Which orbitals give the best lower bound from a few operators: one N=O bond and two lone pairs of nitroxyl with its O–N–H angle at 115°

Nitroxyl (HNO, SMILES N=O), with its O–N–H angle set to 115°. It lies in the xy plane. Bond lengths in Å: N–O 1.20. We keep 8 electrons in 6 localized RHF/6-31G orbitals, and freeze the other 8. Filled in the mean field: 1 = σ(N–O), 2 = sp(O), 3 = πz(N–O), 4 = p(O). Empty: 5 = πz*(N–O), 6 = σ*(N–O).

Let a_p and b_p remove an up and a down electron from orbital p, and E_pq = a_p†a_q + b_p†b_q. Then H = Σ h_pq E_pq + ½ Σ (pq|rs) (E_pq E_rs − δ_qr E_ps) is defined by these rounded integrals, with h_pq = h_qp and (pq|rs) = (qp|rs) = (rs|pq). Any others are set to zero. That can drop small repulsion integrals. With that and the rounding, this H is only a model of the active space. Energies are in millihartree.
h11 = −5780, h22 = −5411, h33 = −4504, h44 = −5123, h55 = −4089, h66 = −4171, h12 = −380, h14 = 32, h16 = 736, h24 = −3, h26 = 95, h35 = 819, h46 = −16
(11|11) = 904, (11|22) = 570, (11|33) = 623, (11|44) = 655, (11|55) = 623, (11|66) = 798, (22|22) = 877, (22|33) = 560, (22|44) = 754, (22|55) = 531, (22|66) = 575, (33|33) = 563, (33|44) = 565, (33|55) = 568, (33|66) = 594, (44|44) = 803, (44|55) = 534, (44|66) = 620, (55|55) = 613, (55|66) = 622, (66|66) = 766
(12|12) = 22, (13|13) = 61, (14|14) = 52, (15|15) = 27, (16|16) = 204, (23|23) = 68, (24|24) = 129, (25|25) = 65, (26|26) = 51, (34|34) = 23, (35|35) = 194, (36|36) = 29, (45|45) = 18, (46|46) = 33, (56|56) = 41
(11|12) = 29, (11|14) = −7, (11|16) = −42, (11|26) = −80, (11|35) = −34, (22|12) = −6, (22|16) = −165, (22|24) = 4, (22|26) = 67, (22|35) = −215, (22|46) = 2, (33|12) = 19, (33|14) = −3, (33|16) = −42, (33|26) = −33, (33|35) = −52, (44|12) = 37, (44|14) = −6, (44|16) = −171, (44|24) = −3, (44|26) = −7, (44|35) = −178, (44|46) = 5, (55|12) = 8, (55|14) = −3, (55|16) = 7, (55|26) = −39, (55|35) = 11, (66|12) = 13, (66|14) = −6, (66|16) = −22, (66|26) = −59, (66|35) = −17
(12|16) = −34, (12|26) = −22, (12|35) = −23, (13|15) = −3, (13|23) = 30, (13|25) = −34, (13|36) = −4, (13|56) = 45, (14|24) = 49, (14|46) = −36, (15|23) = −19, (15|25) = 11, (15|36) = 28, (15|56) = 3, (16|26) = −21, (16|35) = 154, (16|46) = −4, (23|25) = −65, (23|36) = −16, (23|56) = 15, (24|46) = −29, (25|36) = 9, (25|56) = −21, (26|35) = −29, (34|45) = −20, (35|46) = −3

E₀ is the lowest energy of this finite-basis H for 8 electrons with total spin 0. ⟨H⟩ is linear in the moments γ_pq = ⟨E_pq⟩ and Γ(pq|rs) = ⟨E_pq E_rs⟩ − δ_qr γ_ps, the spin-free one- and two-electron reduced density matrices (RDMs). As H is real, we can take the state to be real, with γ_pq = γ_qp and Γ(pq|rs) = Γ(rs|pq) = Γ(qp|sr). Minimizing ⟨H⟩ over all values of the moments that meet a chosen set of necessary conditions is a semidefinite program, and gives a lower bound (the variational 2-RDM method, or bootstrap).

Our operators are the excitations E_pq, the triplet excitations M_pq = √6 b_p†a_q, the singlet pairs S_pq = b_q a_p + b_p a_q, the triplet pairs T_pq = √6 a_q a_p, the hole pairs S† and T†, and c_p = √2 a_p and c†. The square roots only clear fractions. Averaging a state over all directions of its spin leaves γ and Γ unchanged, so we always do so, for trial states too. Then γ and Γ determine the averages of our operators' products. Normal ordering gives
⟨E_pq†E_rs⟩ = δ_pr γ_qs + Γ(qp|rs)
⟨M_pq†M_rs⟩ = 3δ_pr γ_qs − Γ(qp|rs) − 2Γ(qs|rp)
⟨S_pq†S_rs⟩ = Γ(pr|qs) + Γ(ps|qr)

The N-representability conditions that we impose are:
- Sum rules, two for the number of electrons and one for the total spin: Σ γ_pp = 8, Σ_r Γ(pq|rr) = 7γ_pq and Σ_r Γ(pr|rq) = −2γ_pq.
- Box bounds: 0 ≤ γ_pp ≤ 2, 0 ≤ Γ(pp|qq) ≤ 4, and any other γ is within ±1 and Γ within ±2.
- ⟨A†A⟩ ≥ 0 for each single operator A above.
- The square O†O has ⟨O†O⟩ ≥ 0 for every real combination O of the operators in a chosen basis, so that their moment matrix ⟨A†B⟩ is positive semidefinite. It has a block for each type of operator, and the constant 1 counts as type E. Complete blocks give the P (S, T), Q (S†, T†) and G (E, M) conditions.

This H is small enough to diagonalize, so we do that first. To make a trial state, we take the main kets of the exact lowest state, and optimize and round their amplitudes. This trial state, which we don't normalize, gives an upper bound. In its kets, pq creates the singlet pair a_p†b_q† + a_q†b_p†, and pp creates a_p†b_p†.
ψ = 200|11 22 33 44⟩ − 43|11 22 44 55⟩ − 13|22 33 44 66⟩ − 8|16 22 35 44⟩ + 6|11 22 35 44⟩ − 6|11 33 44 55⟩ + 5|13 22 44 56⟩ + 5|22 44 55 66⟩ + 4|11 26 35 44⟩ − 3|11 22 33 66⟩ − 3|11 22 44 66⟩ − 3|11 33 44 66⟩ − 3|12 33 44 66⟩ + 2|11 22 33 46⟩ − 2|11 22 33 55⟩ − 2|22 33 44 55⟩ + |12 44 55 66⟩ + |16 22 44 55⟩ + |16 33 44 55⟩
Its energy is U ≈ −24383.592, and its correlation energy, counted from its first ket, is 93. The orbitals hold 1.98, 2.00, 1.90, 2.00, 0.11 and 0.03 electrons, each rounded separately. By the gap we mean U minus the lower bound, and by a gain or loss a rise or fall of the lower bound. We also solve with complete blocks beforehand, and use that bound and E₀ to judge our progress and decide when to stop.

We start with these operators in the basis:
Complete blocks: S†, T†
The bound is then −24625.6.

A complete block is the same condition in any orbitals, but a few operators are not, and nor are the box bounds. We add up to 19 operators in these orbitals, and then start again in delocalized orbitals that span the same space. To set that budget, we made a first run in each set of orbitals, not shown here. Each could go past 13 operators while its gap was still large, but had to stop once it had 25 or more. They added 19 and 22 respectively. We took the smallest number, but at least 13. At each step we look for single operators or small groups that would rule out the current minimizer, and shortlist them, mainly by cheap estimates that use ψ. We try each candidate by solving again, and keep the one that raises the bound most per operator. Those that we show or work through are picked afterwards: the winner, and a sample that favours large gains and violations. Choices are made before rounding, and ties or very near ties are broken arbitrarily. Gains, losses and computed bounds follow from the rounded gaps, so a very small gain or loss shows as zero. Moments, matrix entries, weights and other diagnostics are each rounded from unrounded values, so they can disagree in the last digits, or show as zero when small. Numbers are computed in floating point unless they are called proved. Proved bounds are rounded outwards, and the windows between them come from the printed numbers, as do percentages. By the minimizer we mean the optimal moments, taken near their analytic centre if they aren't unique.

The dual solution is a certificate: it writes ⟨H⟩ as the bound plus nonnegative terms, such as weighted squares. A term's slack is its value in ψ, so the slacks add up to the gap and show where the bound, or ψ, falls short. In a tight certificate, an operator's square can therefore have a large weight only if the operator nearly annihilates ψ. A certificate's split into squares isn't unique, so squares that we quote in different places can come from different splits. If a square averages to −v at the minimizer, forcing it up to zero should raise the bound by about kv²/2, where k is its stiffness. A new operator often gains more than that, since it allows other squares too. One extra solve gives the stiffness of every square: 1/k = gᵀ(∇²Φ)⁻¹g, where g is the gradient of that average with respect to the independent moments, and Φ = −μ Σ log det is the interior-point solver's barrier, summed over the blocks and scalar inequalities, at the central path's point with μ = gap/200.

Step 1. The gap is 242.0. We try 12 candidates, and show 6.
Slack in each block or other part of the certificate, leaving out any that rounds to zero: S† 140, T† 102.
The off-diagonal moments that lower the minimizer's energy most, relative to ψ, are Γ(16|35) = −0.92 (−0.20 in ψ; coefficient 308 in ⟨H⟩, counting every term with this moment), γ35 = −0.04 (0.04 in ψ; coefficient 1638 in ⟨H⟩), Γ(56|56) = −1.84 (0.01 in ψ; coefficient 41 in ⟨H⟩) and Γ(16|16) = −0.41 (−0.13 in ψ; coefficient 204 in ⟨H⟩).
add | lowest eigenvector of the enlarged matrix | eigenvalue −v | eigenvector's square in ψ | k | kv²/2 | gain
E16, E35, E53 | 0.8 E16 + 0.4 E35 + 0.4 E53 | −0.39 | 0.14 | 1100 | 84 | 114.2
E16, E53 | 0.9 E16 + 0.4 E53 | −0.28 | 0.18 | 1200 | 47 | 61.9
E35, E53, E61 | 0.9 E35 + 0.4 E61 + 0.2 E53 | −0.35 | 0.18 | 680 | 42 | 52.1
E56, E65 | 0.7 E56 + 0.7 E65 | −1.8 | 0.07 | 77 | 125 | 46.6
M56, M65 | 0.7 M56 − 0.7 M65 | −5.5 | 0.19 | 11 | 166 | 47.1
S55, S66 | 0.7 S55 + 0.7 S66 | −3.4 | 0.12 | 26 | 150 | 43.4
We keep E16, E35 and E53. To see why E16 and E53 go together, note that E16|16 22 35 44⟩ = 2 E53|11 22 33 44⟩ and E16|13 22 44 56⟩ = −E53|11 22 33 44⟩. In ψ, |16 22 35 44⟩, |13 22 44 56⟩ and |11 22 33 44⟩ have amplitudes −8, 5 and 200, so they cancel in E16 + 0.1 E53. Its square averages to 0.0092 in ψ, against 0.030 for E16 alone. The new certificate has E53 in the square of E16 + 0.41 E35 + 0.25 E53, with weight 471, and its cross terms with E53 supply 240 of the coefficient 308 of Γ(16|35) in ⟨H⟩.

Step 2. The gap is 127.8. We try 22 candidates, and show 9.
Slack by part: single operators 3, E 15, S† 97, T† 13.
Terms with most slack, taking at most one from each block: the square of S11† + 0.63 S66† + 0.54 S55† − 0.41 S26† + … with weight 35 has 69; the square of E16 + 0.41 E35 + 0.25 E53 with weight 471 has 15.
(a) The minimizer has Γ(56|56) = −1.85 (0.01 in ψ; coefficient 41 in ⟨H⟩), Γ(55|55) = 0.05 and Γ(66|66) = 0.07. For O = S55 + S66,
⟨O†O⟩ = 2Γ(55|55) + 2Γ(66|66) + 4Γ(56|56) = 0.10 + 0.14 − 7.40 = −7.16, against 0.24 in ψ.
Adding S55 and S66 would give the enlarged matrix the lowest eigenvalue −3.6, whose eigenvector's square has stiffness 27, which suggests a gain of 175, except that a gain can't exceed the gap. They gain 45.2.
(b) The minimizer has Γ(35|55) = −0.16 (−0.01 in ψ; coefficient 22 in ⟨H⟩). For A = E35, B = E55, C = E53 and D = E61,
⟨A†A⟩ = γ55 + Γ(35|53) = 0.10
⟨A†B⟩ = Γ(35|55) = −0.16, ⟨B†B⟩ = γ55 + Γ(55|55) = 0.19
⟨A†C⟩ = Γ(35|35) = −0.37, ⟨B†C⟩ = γ35 + Γ(35|55) = −0.16, ⟨C†C⟩ = γ33 + Γ(35|53) = 1.87
⟨A†D⟩ = Γ(16|35) = −0.33, ⟨B†D⟩ = Γ(16|55) = −0.13, ⟨C†D⟩ = Γ(16|53) = 0.05, ⟨D†D⟩ = γ11 + Γ(16|61) = 1.93
So O = A + 0.7B + 0.2C + 0.2D has ⟨O†O⟩ = −0.24, against 0.12 in ψ.
Adding E55 and E61 would give eigenvalue −0.25 and stiffness 480, so we expect 15. They gain 41.5, and separately they gain 9.3 and 30.9.
(c) The minimizer has Γ(16|55) = −0.130 (−0.01 in ψ; coefficient 14 in ⟨H⟩), γ55 = 0.14, γ66 = 0.073 and Γ(16|61) = −0.012. For O = E16 + 0.6 E55,
⟨O†O⟩ = [γ66 + Γ(16|61)] + 0.36[γ55 + Γ(55|55)] + 1.2Γ(16|55) = 0.061 + 0.068 − 0.156 = −0.027, against 0.089 in ψ.
Adding E55 would give eigenvalue −0.16 and stiffness 450, so we expect 5.8. It gains 9.3.
Gains from other candidates: E26 → 5.9; E55, E61 and E66 → 42.3; E56 and E65 → 45.1; E61 → 30.9; E66 → 3.2; M56 and M65 → 47.3.
We keep E61, which moves an electron from σ(N–O) to σ*(N–O).

Step 3. The gap is 96.9. We try 21 candidates, and show 7.
(a) The minimizer has Γ(56|56) = −1.92 (0.01 in ψ; coefficient 41 in ⟨H⟩), γ55 = 0.11, γ66 = 0.04, Γ(55|66) = 0.04 and Γ(56|65) = −0.02. For O = M56 − M65,
⟨O†O⟩ = [3γ66 − 2Γ(55|66) − Γ(56|65)] + [3γ55 − 2Γ(55|66) − Γ(56|65)] + 6Γ(56|56) = 0.06 + 0.27 − 11.52 = −11.19, against 0.4 in ψ.
Adding M56 and M65 would give eigenvalue −5.6 and stiffness 11, so we expect 172, except that a gain can't exceed the gap. They gain 49.1.
(b) The minimizer has Γ(55|55) = 0.09 and Γ(66|66) = 0.04. For O = S55 + S66,
⟨O†O⟩ = 2Γ(55|55) + 2Γ(66|66) + 4Γ(56|56) = 0.18 + 0.08 − 7.68 = −7.42, against 0.24 in ψ.
Adding S55 and S66 would give eigenvalue −3.7 and stiffness 30, so we expect 205, except that a gain can't exceed the gap. They gain 48.3.
(c) The minimizer has Γ(35|66) = 0.136 (0.00 in ψ; coefficient −34 in ⟨H⟩), γ33 = 1.90, Γ(35|35) = −0.42 and Γ(35|53) = 0.01. For O = E35 − 0.9 E66 + 0.3 E53,
⟨O†O⟩ = [γ55 + Γ(35|53)] + 0.81[γ66 + Γ(66|66)] + 0.09[γ33 + Γ(35|53)] − 2.34Γ(35|66) + 0.6Γ(35|35) = 0.12 + 0.06 + 0.17 − 0.32 − 0.25 = −0.22, against 0.075 in ψ.
Adding E66 would give eigenvalue −0.17 and stiffness 270, so we expect 3.9. It gains 7.2.
Gains from other candidates: E36 and E56 → 4.8; E55 → 10.6; E55, E62 and E66 → 19.5; E56 and E65 → 48.0.
We keep M56 and M65. The new certificate has M65 in the square of M56 − 0.43 M65, with weight 11, and its cross terms with M65 supply 28 of the coefficient 41 of Γ(56|56) in ⟨H⟩.

Step 4. The gap is 47.8. We try 30 candidates, and show 10.
(a) The minimizer has Γ(36|65) = 0.19 (0.00 in ψ; coefficient 0 in ⟨H⟩), Γ(35|66) = 0.14 (0.00 in ψ; coefficient −34 in ⟨H⟩), Γ(33|66) = 0.05, Γ(36|63) = −0.05, Γ(55|66) = 0.06 and Γ(56|65) = −0.04. For O = S36 − S56,
⟨O†O⟩ = [Γ(33|66) + Γ(36|63)] + [Γ(55|66) + Γ(56|65)] − 2[Γ(35|66) + Γ(36|65)] = 0.00 + 0.02 − 0.66 = −0.64, against 0.029 in ψ.
Adding S36 and S56 would give eigenvalue −0.32 and stiffness 160, so we expect 8.2. They gain 4.7.
(b) The minimizer has Γ(35|55) = −0.24 (−0.01 in ψ; coefficient 22 in ⟨H⟩), γ33 = 1.86, γ35 = −0.06, γ55 = 0.18, Γ(35|35) = −0.46, Γ(35|53) = −0.02 and Γ(55|55) = 0.15. For O = E35 + 0.7 E55 + 0.3 E53,
⟨O†O⟩ = [γ55 + Γ(35|53)] + 0.49[γ55 + Γ(55|55)] + 0.09[γ33 + Γ(35|53)] + 1.4Γ(35|55) + 0.6Γ(35|35) + 0.42[γ35 + Γ(35|55)] = 0.16 + 0.16 + 0.17 − 0.34 − 0.28 − 0.13 = −0.26, against 0.13 in ψ.
Adding E55 would give eigenvalue −0.23 and stiffness 440, so we expect 12. It gains 11.6.
(c) The minimizer has Γ(56|56) = −0.07 (0.01 in ψ; coefficient 41 in ⟨H⟩) and Γ(55|66) = 0.06 (0.02 in ψ). For A = M56, B = M23 and C = M65,
⟨A†A⟩ = 3γ66 − 2Γ(55|66) − Γ(56|65) = 0.085
⟨A†B⟩ = −Γ(23|65) − 2Γ(25|63) = 0.063, ⟨B†B⟩ = 3γ33 − 2Γ(22|33) − Γ(23|32) = 0.07
⟨A†C⟩ = −3Γ(56|56) = 0.199, ⟨B†C⟩ = −Γ(23|56) − 2Γ(26|53) = −0.02, ⟨C†C⟩ = 3γ55 − 2Γ(55|66) − Γ(56|65) = 0.47
So O = A − 0.6B − 0.4C has ⟨O†O⟩ = −0.059, against 0.13 in ψ.
Adding M23 would give eigenvalue −0.039 and stiffness 620, so we expect 0.5. It gains 0.8.
Gains from other candidates: E36 and E56 → 5.2; E55, E62 and E66 → 21.8; E62 → 7.7; M15 → 1.2; M25 → 4.7; M36 → 4.5; M63 → 0.4.
We keep E55, which counts the electrons in πz*(N–O). The new certificate has E55 in the square of E16 + 0.45 E35 + 0.21 E53 + 0.05 E55 + …, with weight 475.

In tables, O combines the new operators, and perhaps some already in the basis, so that its square has a negative average at the minimizer.

Steps 5 to 8, showing only what we keep:
step | gap | add | O | ⟨O†O⟩ | in ψ | gain
5 | 36.2 | E62 | E35 + 0.2 E53 − 0.2 E62 + 0.1 E61 | −0.051 | 0.061 | 8.3
6 | 27.85 | M25 | M25 + M56 | −0.87 | 0.049 | 4.84
7 | 23.01 | E26 | E26 − 0.7 E35 − 0.3 E53 + 0.1 E62 | −0.070 | 0.049 | 4.09
8 | 18.92 | E33 | E35 + 0.2 E53 − 0.1 E33 + 0.1 E61 | −0.032 | 0.027 | 3.37

Step 9. The gap is 15.55. We try 29 candidates, and show 7.
Terms with most slack: the square of S22† + 0.89 S11† + 0.76 S44† + 0.73 S33† + … with weight 50 has 3.4; the square of E16 + 0.65 E35 + 0.26 E53 − 0.23 E26 + … with weight 341 has 1.8.
Off the diagonal, the energy is lowered most by γ35 = 0.035 (0.043 in ψ; coefficient 1638 in ⟨H⟩), γ16 = −0.015 (−0.008 in ψ; coefficient 1472 in ⟨H⟩), Γ(16|16) = −0.18 (−0.13 in ψ; coefficient 204 in ⟨H⟩) and Γ(35|53) = −0.017 (0.010 in ψ; coefficient 194 in ⟨H⟩).
Gains from some candidates: E12 → 0.41; E42 → 0.12; E66 → 0.55; M15 → 0.19; M36 → 0.09; M43 → 0.11; S33, S55 and S66 → 0.94.
A larger group can help where its members can't. So when progress is slow, we may also add many of a block's operators at once, and repeatedly drop those that the certificate needs least. Of the groups along the way that are small enough for one step (never over 14) and keep over 15% of the gain that the pruning starts with, we take the one that gains most per operator. Blocks that are hardly violated or lack fewer than four operators are left out. A dash means that the operators added gain too little to be worth pruning, or that pruning left no such group.
block | lowest eigenvalue if complete | missing operators | gain from all | group left by pruning | its gain | per operator
E | −0.069 | 29 | 7.74 | 1, E11, E13, E36, E56, E63, E65, E66 | 4.83 | 0.60
M | −0.18 | 33 | 5.33 | M13, M16, M36, M51, M61, M63, M66 | 2.15 | 0.31
S | −0.22 | 21 | 4.21 | S11, S16, S26, S33, S55, S66 | 2.50 | 0.42
We keep the constant, E11, E13, E36, E56, E63, E65 and E66.

With 19 operators added, the bound is −24394.31 and the gap is 10.72.

The sum-of-squares certificate for the conditions that we chose, rounded to rational numbers and verified in exact arithmetic, proves E₀ ≥ −24394.32. These are some of its main squares:
weight | operator | slack
542 | E16 + 0.27 E35 + 0.23 E55 − 0.72 + … | 1.0
233 | S13† + 0.11 S56† + 0.07 S25† − 0.03 S36† + … | 0.3
201 | E35 + 0.22 E53 − 0.17 E26 − 0.17 + … | 0.9
Since E16 puts an electron into the nearly full σ(N–O), it nearly annihilates ψ, and its square averages to only 0.030 there.
Note that S13†|13 22 44 56⟩ = −2 S56†|11 22 33 44⟩ and S13†|16 22 35 44⟩ = S56†|11 22 33 44⟩. In ψ, |13 22 44 56⟩, |16 22 35 44⟩ and |11 22 33 44⟩ have amplitudes 5, −8 and 200, so they cancel in S13† + 0.09 S56†. Its square averages to 0.00067 in ψ, against 0.016 for S13† alone.
Note that E35|11 22 44 55⟩ = E53|11 22 33 44⟩. These kets have amplitudes −43 and 200 in ψ, so they cancel in E35 + 0.21 E53. Its square averages to 0.029 in ψ, against 0.11 for E35 alone.

With the trial state, we have proved −24394.32 ≤ E₀ ≤ −24383.59, a window of 10.73, or 12% of ψ's correlation energy. Our earlier diagonalization gave E₀ ≈ −24384.16, so the lower bound is off by 10.16 and the upper by 0.57.

Now take delocalized orbitals. In terms of the first set of orbitals χ, they are:
1 = σ(N–O) + sp(O) ≈ 0.85χ1 + 0.52χ2
2 = σ(N–O) − sp(O) ≈ 0.52χ1 − 0.85χ2
3 = πz(N–O) ≈ χ3
4 = p(O) ≈ χ4
5 = πz*(N–O) ≈ χ5
6 = σ*(N–O) ≈ χ6
The integrals are rounded afresh, so E₀ may change a little:
h11 = −6018, h22 = −5175, h33 = −4504, h44 = −5121, h55 = −4089, h66 = −4171, h12 = 8, h14 = 17, h16 = 678, h24 = 18, h26 = 303, h35 = 819
(11|11) = 821, (11|22) = 666, (11|33) = 623, (11|44) = 714, (11|55) = 605, (11|66) = 749, (22|22) = 769, (22|33) = 560, (22|44) = 694, (22|55) = 549, (22|66) = 625, (33|33) = 563, (33|44) = 565, (33|55) = 568, (33|66) = 594, (44|44) = 803, (44|55) = 533, (44|66) = 620, (55|55) = 613, (55|66) = 622, (66|66) = 766
(12|12) = 117, (13|13) = 90, (14|14) = 116, (15|15) = 48, (16|16) = 144, (23|23) = 39, (24|24) = 65, (25|25) = 44, (26|26) = 111, (34|34) = 23, (35|35) = 194, (36|36) = 29, (45|45) = 18, (46|46) = 33, (56|56) = 41
(11|12) = 67, (11|14) = −2, (11|16) = −121, (11|24) = −4, (11|26) = −4, (11|35) = −104, (22|12) = −66, (22|16) = −63, (22|24) = −5, (22|26) = −93, (22|35) = −145, (22|46) = −2, (33|12) = 19, (33|14) = −2, (33|16) = −53, (33|24) = −2, (33|26) = 6, (33|35) = −52, (44|12) = −61, (44|14) = −10, (44|16) = −149, (44|24) = −2, (44|26) = −83, (44|35) = −178, (55|12) = 38, (55|16) = −14, (55|26) = 37, (55|35) = 11, (66|12) = 94, (66|14) = −2, (66|16) = −50, (66|24) = −2, (66|26) = 39, (66|35) = −17, (66|46) = 2
(12|16) = 31, (12|24) = 2, (12|26) = 84, (12|35) = 91, (12|46) = 3, (13|15) = −43, (13|23) = −17, (13|25) = 48, (13|36) = −12, (13|45) = 2, (13|56) = 46, (14|24) = −56, (14|26) = 4, (14|35) = 3, (14|46) = −46, (15|23) = 32, (15|25) = −22, (15|36) = 28, (15|56) = −9, (16|24) = 3, (16|26) = 77, (16|35) = 116, (23|25) = −24, (23|36) = 11, (23|56) = 10, (24|35) = 2, (24|46) = 6, (25|36) = 7, (25|56) = 20, (26|35) = 105, (34|45) = −20

As before, we first diagonalize H, solve with complete blocks, and make a trial state:
ψ = 200|11 22 33 44⟩ − 43|11 22 44 55⟩ − 9|11 33 44 66⟩ − 8|11 26 35 44⟩ − 8|22 33 44 66⟩ + 6|11 22 35 44⟩ − 6|11 33 44 55⟩ + 5|12 33 44 66⟩ + 4|13 22 44 56⟩ − 4|16 22 35 44⟩ − 3|11 22 33 66⟩ − 3|11 22 44 66⟩ + 3|11 44 55 66⟩ − 3|22 33 44 55⟩ + 3|22 44 55 66⟩ + 2|11 23 44 56⟩ + 2|11 26 44 55⟩ − 2|12 44 55 66⟩ − |12 33 44 55⟩
Its energy is U ≈ −24384.379, and its correlation energy, counted from its first ket, is 92. The orbitals hold 1.99, 1.98, 1.90, 2.00, 0.10 and 0.02 electrons, each rounded separately.

With the same starting basis, the bound is −24626.4.

Steps 1 to 7, showing only what we keep:
step | gap | add | O | ⟨O†O⟩ | in ψ | gain
1 | 242.0 | E26, E35, E53 | E26 + 0.6 E35 + 0.5 E53 | −0.53 | 0.18 | 70.9
2 | 171.1 | E16 | E16 + 0.3 E53 | −0.14 | 0.11 | 48.7
3 | 122.4 | M56, M65 | M56 − M65 | −11 | 0.4 | 46.0
4 | 76.4 | E62 | E26 + 0.9 E35 + 0.3 E53 + 0.3 E62 | −0.16 | 0.087 | 26.5
5 | 49.9 | E61 | E16 + 0.5 E35 + 0.2 E53 + 0.1 E61 + 0.1 E62 | −0.032 | 0.0094 | 12.0
6 | 37.9 | E55 | E35 + 0.7 E55 + 0.3 E53 | −0.24 | 0.13 | 12.2
7 | 25.72 | M25 | M25 − M56 | −1.3 | 0.06 | 5.56

Step 8. The gap is 20.16. We try 31 candidates, and show 6.
Slack by part: single operators 0.8, E 3.4, M 1.6, S† 10.2, T† 4.2.
add | eigenvector | −v | in ψ | k | kv²/2 | gain
E11 | 0.8 E35 + 0.4 E26 + 0.3 E53 − 0.1 E11 + … | −0.051 | 0.041 | 1600 | 2.1 | 3.77
E33 | 0.8 E35 + 0.4 E26 + 0.3 E53 − 0.1 E33 + … | −0.059 | 0.047 | 1100 | 1.9 | 3.97
M15 | 0.7 M15 + 0.7 M56 − 0.2 M65 − 0.2 M25 | −0.17 | 0.041 | 63 | 0.91 | 1.04
M43 | 0.7 M56 + 0.5 M43 − 0.3 M25 − 0.3 M65 | −0.0077 | 0.074 | 180 | 0.01 | 0.03
M45 | 0.7 M45 − 0.5 M56 + 0.4 M65 + 0.03 M25 | −0.087 | 0.075 | 2.5 | 0.01 | 0.06
S36, S56 | 0.7 S56 + 0.7 S36 | −0.069 | 0.013 | 210 | 0.50 | 0.29
We keep E33, which counts the electrons in πz(N–O).

Step 9. The gap is 16.19. We try 30 candidates, and show 10.
Terms with most slack: the square of S11† + 0.82 S44† + 0.74 S33† + 0.71 S22† + … with weight 52 has 3.4; the square of E16 + 0.9 E26 + 0.78 E35 + 0.33 E53 + … with weight 220 has 2.0.
(a) The minimizer has Γ(15|65) = 0.054 (0.00 in ψ; coefficient −18 in ⟨H⟩), Γ(56|56) = −0.06 (0.01 in ψ; coefficient 41 in ⟨H⟩), Γ(15|51) = −0.14 (−0.10 in ψ; coefficient 48 in ⟨H⟩), γ55 = 0.15, γ66 = 0.03, Γ(15|56) = 0.03 and Γ(56|65) = −0.02. For O = E15 − E56 − 0.4 E65,
⟨O†O⟩ = [γ55 + Γ(15|51)] + [γ66 + Γ(56|65)] + 0.16[γ55 + Γ(56|65)] − 2Γ(15|65) − 0.8Γ(15|56) + 0.8Γ(56|56) = 0.010 + 0.010 + 0.021 − 0.108 − 0.024 − 0.048 = −0.139, against 0.049 in ψ.
Adding E15, E56 and E65 would give eigenvalue −0.063 and stiffness 460, so we expect 0.91. They gain 0.82, though none of them helps alone.
(b) The minimizer has Γ(11|55) = 0.28 (0.20 in ψ), γ55 = 0.145, γ66 = 0.032 and Γ(55|66) = 0.02. For O = M15 + 0.9 M56,
⟨O†O⟩ = [3γ55 − 2Γ(11|55) − Γ(15|51)] + 0.81[3γ66 − 2Γ(55|66) − Γ(56|65)] − 5.4Γ(15|65) = 0.02 + 0.06 − 0.29 = −0.21, against 0.046 in ψ.
Adding M15 would give eigenvalue −0.14 and stiffness 63, so we expect 0.62. It gains 0.66.
(c) The minimizer has Γ(56|56) = −0.06 (0.01 in ψ; coefficient 41 in ⟨H⟩). For A = M56, B = M13 and C = M65,
⟨A†A⟩ = 3γ66 − 2Γ(55|66) − Γ(56|65) = 0.078
⟨A†B⟩ = −Γ(13|65) − 2Γ(15|63) = 0.014, ⟨B†B⟩ = 3γ33 − 2Γ(11|33) − Γ(13|31) = 0.022
⟨A†C⟩ = −3Γ(56|56) = 0.166, ⟨B†C⟩ = −Γ(13|56) − 2Γ(16|53) = −0.034, ⟨C†C⟩ = 3γ55 − 2Γ(55|66) − Γ(56|65) = 0.42
So O = A − 0.9B − 0.5C has ⟨O†O⟩ = −0.021, against 0.12 in ψ.
Adding M13 would give eigenvalue −0.016 and stiffness 2000, so we expect 0.26. It gains 0.32.
Gains from other candidates: E15 and E56 → 0.53; M23 → 0.32; M32 → 0.15; M36 → 0.09; M45 → 0.12; M46, M55 and M66 → 0.28; S35, S46 and S66 → 0.33.
We keep M15, which moves an electron from πz*(N–O) to σ(N–O) + sp(O) and flips its spin. Since M15 puts an electron into the nearly full σ(N–O) + sp(O), it nearly annihilates ψ, and its square averages to only 0.012 there. The new certificate has M15 in the square of M56 − 0.58 M25 − 0.41 M65 + 0.26 M15, with weight 13.

Step 10. The gap is 15.53. We try 30 candidates, and show 13.
(a) The minimizer has Γ(56|56) = −0.06 (0.01 in ψ; coefficient 41 in ⟨H⟩). For A = M56, B = M43 and C = M65,
⟨A†A⟩ = 3γ66 − 2Γ(55|66) − Γ(56|65) = 0.078
⟨A†B⟩ = −Γ(34|56) − 2Γ(36|54) = −0.010, ⟨B†B⟩ = 3γ33 − 2Γ(33|44) − Γ(34|43) = 0.047
⟨A†C⟩ = −3Γ(56|56) = 0.167, ⟨B†C⟩ = −Γ(34|65) − 2Γ(35|64) = 0.058, ⟨C†C⟩ = 3γ55 − 2Γ(55|66) − Γ(56|65) = 0.412
So O = A + 0.7B − 0.5C has ⟨O†O⟩ = −0.018, against 0.14 in ψ.
Adding M43 would give eigenvalue −0.024 and stiffness 78, so we expect 0.02. It gains 0.00. The new minimizer satisfies this square mainly by moving Γ(35|64) from −0.019 to 0.009.
(b) The minimizer has Γ(26|66) = −0.024 (0.000 in ψ; coefficient 78 in ⟨H⟩) and Γ(26|26) = −0.14 (−0.09 in ψ; coefficient 111 in ⟨H⟩). For A = E26, B = E66, C = E53 and D = E62,
⟨A†A⟩ = γ66 + Γ(26|62) = 0.0316
⟨A†B⟩ = Γ(26|66) = −0.0245, ⟨B†B⟩ = γ66 + Γ(66|66) = 0.063
⟨A†C⟩ = Γ(26|35) = −0.193, ⟨B†C⟩ = Γ(35|66) = −0.013, ⟨C†C⟩ = γ33 + Γ(35|53) = 1.86
⟨A†D⟩ = Γ(26|26) = −0.136, ⟨B†D⟩ = γ26 + Γ(26|66) = −0.034, ⟨C†D⟩ = Γ(26|53) = 0.06, ⟨D†D⟩ = γ22 + Γ(26|62) = 1.98
So O = A + 0.4B + 0.1C + 0.1D has ⟨O†O⟩ = −0.0079, against 0.014 in ψ.
Adding E66 would give eigenvalue −0.018 and stiffness 820, so we expect 0.13. It gains 0.48.
Gains from other candidates: E41 → 0.19; E42 → 0.17; M23 → 0.40; M31 → 0.04; M34 → 0.00; M45 → 0.10; M46 and M55 → 0.16; M46, M55 and M66 → 0.29; M46 and M66 → 0.23; M52 → 0.07; S35, S46 and S66 → 0.30.
We keep E66, which counts the electrons in σ*(N–O). The new certificate has E66 in the square of E26 + 0.68 E16 + 0.61 E35 + 0.14 E62 + 0.04 E66 + …, with weight 215, and its cross terms with E66 supply 21 of the coefficient 78 of Γ(26|66) in ⟨H⟩.

Steps 11 to 15, showing only what we keep:
step | gap | add | O | ⟨O†O⟩ | in ψ | gain
11 | 15.05 | E44 | E16 − 0.3 E35 + 0.18 E33 − 0.16 E44 + 0.1 E55 + 0.03 E61 | −0.0018 | 0.0018 | 0.61
12 | 14.44 | M36 | M36 − 0.5 M65 | −0.11 | 0.10 | 0.52
13 | 13.92 | M23 | M56 − 0.8 M23 − 0.5 M65 | −0.058 | 0.094 | 0.64
14 | 13.28 | E21 | E26 + 0.4 E21 − 0.4 E35 + 0.1 E66 + 0.03 E62 + 0.02 E44 | −0.0018 | 0.0037 | 0.43
15 | 12.85 | E13, E65 | E13 + 0.4 E65 | −0.0076 | 0.0029 | 0.50

At step 10 we also tried adding many operators at once and pruning them, but got no better small group. With 19 operators added, the bound is −24396.73 and the gap is 12.35.

The sum-of-squares certificate for the conditions that we chose, rounded to rational numbers and verified in exact arithmetic, proves E₀ ≥ −24396.73. These are some of its main squares:
weight | operator | slack
405 | E16 + 0.63 E26 + 0.21 E35 + 0.17 E53 + … | 1.1
323 | S11† + 0.09 S44† + 0.09 S22† + 0.07 S33† + … | 0.4
217 | E35 + 0.31 E26 + 0.25 E53 + 0.13 E55 + … | 1.1
Note that E35|11 22 44 55⟩ = E53|11 22 33 44⟩. These kets have amplitudes −43 and 200 in ψ, so they cancel in E35 + 0.21 E53. Its square averages to 0.027 in ψ, against 0.11 for E35 alone.

With the trial state, we have proved −24396.73 ≤ E₀ ≤ −24384.37, a window of 12.36, or 13% of ψ's correlation energy. Our earlier diagonalization gave E₀ ≈ −24385.10, so the lower bound is off by 11.63 and the upper by 0.73.

Each set of orbitals has its own trial state, and complete blocks would leave them gaps of 4.08 and 4.24. So to compare them, we give how far each gap is above that:
operators added, at most | localized orbitals | delocalized orbitals
0 | 237.9 | 237.8
4 | 92.8 | 118.2
8 | 23.77 | 33.7
11 | 11.47 | 11.95
15 | 11.47 | 9.68
19 | 6.64 | 8.11